Power iteration with two-sided bounds for the quantum Blume–Capel model on a triangle

The bonds ⟨ij⟩ are 1–2, 1–3, 2–3. For spins 1, H = Σ J SᵢᶻSⱼᶻ + Σ D (Sᵢᶻ)² − Σ h Sᵢˣ. Enclose the lowest eigenvalue E₀ for
  (a) J = 2; D = 1; h = 4
  (b) J = −3; D = 3; h = 2
  (c) J = −2; D = 3; h = 4
  (d) J = 1; D = 2; h = 4

Bounds are rounded outwards (lower ones down, upper ones up). Percentages come from the rounded numbers as printed.

(a) To avoid roots, write each coefficient as ψ times √2 for every site with Sᶻ = 0. No off-diagonal element is positive, so by Perron–Frobenius some ground state is nonnegative and has every symmetry. Up to the site permutations (1 2 3) and (1 2), and flipping all spins, the amplitudes (with their weights) are ψ₁ on ↑↑↑ (2), ψ₂ on ↑↑0 (12), ψ₃ on ↑↑↓ (6), ψ₄ on ↑00 (24), ψ₅ on ↑0↓ (12), ψ₆ on 000 (8). The weight w counts the configurations that share an amplitude, times 2 for each site with Sᶻ = 0. H is symmetric for the squared norm Σ wψ², and ⟨H⟩ = Σ wψ(Hψ)/Σ wψ². On the amplitudes, H acts as
  (Hψ)₁ = 9ψ₁ − 12ψ₂
  (Hψ)₂ = −2ψ₁ + 4ψ₂ − 2ψ₃ − 8ψ₄
  (Hψ)₃ = −4ψ₂ + ψ₃ − 8ψ₅
  (Hψ)₄ = −4ψ₂ + ψ₄ − 4ψ₅ − 4ψ₆
  (Hψ)₅ = −4ψ₃ − 8ψ₄
  (Hψ)₆ = −12ψ₄

For any positive ψ, E₀ lies between the least and the greatest ratio Hψ/ψ (Collatz–Wielandt), taken entry by entry. A well-chosen constant minus H amplifies the ground state. Apply 6 − H repeatedly, removing common factors. Each row gives valid bounds, rounded outwards, with the first entry that sets each, and the best are kept:
ψ | Hψ | least ratio | greatest ratio
(1, 1, 1, 1, 1, 1) | (−3, −8, −11, −11, −12, −12) | −12.0000 (ψ₅) | −3.0000 (ψ₁)
(9, 14, 17, 17, 18, 18) | (−87, −132, −183, −183, −204, −204) | −11.3334 (ψ₅) | −9.4285 (ψ₂)
(47, 72, 95, 95, 104, 104) | (−441, −756, −1025, −1025, −1140, −1140) | −10.9616 (ψ₅) | −9.3829 (ψ₁)
The last ψ has ⟨H⟩ = (−41454 − 653184 − 584250 − 2337000 − 1422720 − 948480)/(4418 + 62208 + 54150 + 216600 + 129792 + 86528) ≤ −10.8129.

Hence −10.9616 ≤ E₀ ≤ −10.8129, a gap of 1.4% of the trial energy's depth below the best unsymmetrized configuration (at 0). Numerically (uncertified) E₀ ≈ −10.8159, so the lower bound has 98% of the slack.

(b) Now
  (Hψ)₁ = −6ψ₂
  (Hψ)₂ = −ψ₁ + 3ψ₂ − ψ₃ − 4ψ₄
  (Hψ)₃ = −2ψ₂ + 12ψ₃ − 4ψ₅
  (Hψ)₄ = −2ψ₂ + 3ψ₄ − 2ψ₅ − 2ψ₆
  (Hψ)₅ = −2ψ₃ − 4ψ₄ + 9ψ₅
  (Hψ)₆ = −6ψ₄

Apply 9 − H repeatedly:
ψ | Hψ | least ratio | greatest ratio
(1, 1, 1, 1, 1, 1) | (−6, −3, 6, −3, 3, −6) | −6.0000 (ψ₁) | 6.0000 (ψ₃)
(5, 4, 1, 4, 2, 5) | (−24, −10, −4, −10, 0, −24) | −4.8000 (ψ₁) | 0.0000 (ψ₅)
(69, 46, 13, 46, 18, 69) | (−276, −128, −8, −128, −48, −276) | −4.0000 (ψ₁) | −0.6153 (ψ₃)
(897, 542, 125, 542, 210, 897) | (−3252, −1564, −424, −1672, −528, −3252) | −3.6255 (ψ₁) | −2.5142 (ψ₅)
The last ψ has ⟨H⟩ = −62740632/19244544 ≤ −3.2601.

Hence −3.6255 ≤ E₀ ≤ −3.2601, a gap of 11% of the trial energy's depth below the best unsymmetrized configuration (at 0). Numerically E₀ ≈ −3.2789, so the lower bound has 95% of the slack.

(c) Now
  (Hψ)₁ = 3ψ₁ − 12ψ₂
  (Hψ)₂ = −2ψ₁ + 4ψ₂ − 2ψ₃ − 8ψ₄
  (Hψ)₃ = −4ψ₂ + 11ψ₃ − 8ψ₅
  (Hψ)₄ = −4ψ₂ + 3ψ₄ − 4ψ₅ − 4ψ₆
  (Hψ)₅ = −4ψ₃ − 8ψ₄ + 8ψ₅
  (Hψ)₆ = −12ψ₄

Apply 7 − H repeatedly:
ψ | Hψ | least ratio | greatest ratio
(1, 1, 1, 1, 1, 1) | (−9, −8, −1, −9, −4, −12) | −12.0000 (ψ₆) | −1.0000 (ψ₃)
(16, 15, 8, 16, 11, 19) | (−132, −116, −60, −132, −72, −192) | −10.1053 (ψ₆) | −6.5454 (ψ₅)
(244, 221, 116, 244, 149, 325) | (−1920, −1788, −800, −2048, −1224, −2928) | −9.0093 (ψ₆) | −6.8965 (ψ₃)
The last ψ has ⟨H⟩ = −28029936/3326176 ≤ −8.4270.

Hence −9.0093 ≤ E₀ ≤ −8.4270, a gap of 6.9% of the trial energy's depth below the best unsymmetrized configuration (at 0). Numerically E₀ ≈ −8.4477, so the lower bound has 96% of the slack.

(d) Now
  (Hψ)₁ = 9ψ₁ − 12ψ₂
  (Hψ)₂ = −2ψ₁ + 5ψ₂ − 2ψ₃ − 8ψ₄
  (Hψ)₃ = −4ψ₂ + 5ψ₃ − 8ψ₅
  (Hψ)₄ = −4ψ₂ + 2ψ₄ − 4ψ₅ − 4ψ₆
  (Hψ)₅ = −4ψ₃ − 8ψ₄ + 3ψ₅
  (Hψ)₆ = −12ψ₄

Apply 5 − H repeatedly:
ψ | Hψ | least ratio | greatest ratio
(1, 1, 1, 1, 1, 1) | (−3, −7, −7, −10, −9, −12) | −12.0000 (ψ₆) | −3.0000 (ψ₁)
(8, 12, 12, 15, 14, 17) | (−72, −100, −100, −142, −126, −180) | −10.5883 (ψ₆) | −8.3333 (ψ₂)
(112, 160, 160, 217, 196, 265) | (−912, −1480, −1408, −2050, −1788, −2604) | −9.8265 (ψ₆) | −8.1428 (ψ₁)
The last ψ has ⟨H⟩ = −24799824/2638816 ≤ −9.3980.

Hence −9.8265 ≤ E₀ ≤ −9.3980, a gap of 4.6% of the trial energy's depth below the best unsymmetrized configuration (at 0). Numerically E₀ ≈ −9.4089, so the lower bound has 97% of the slack.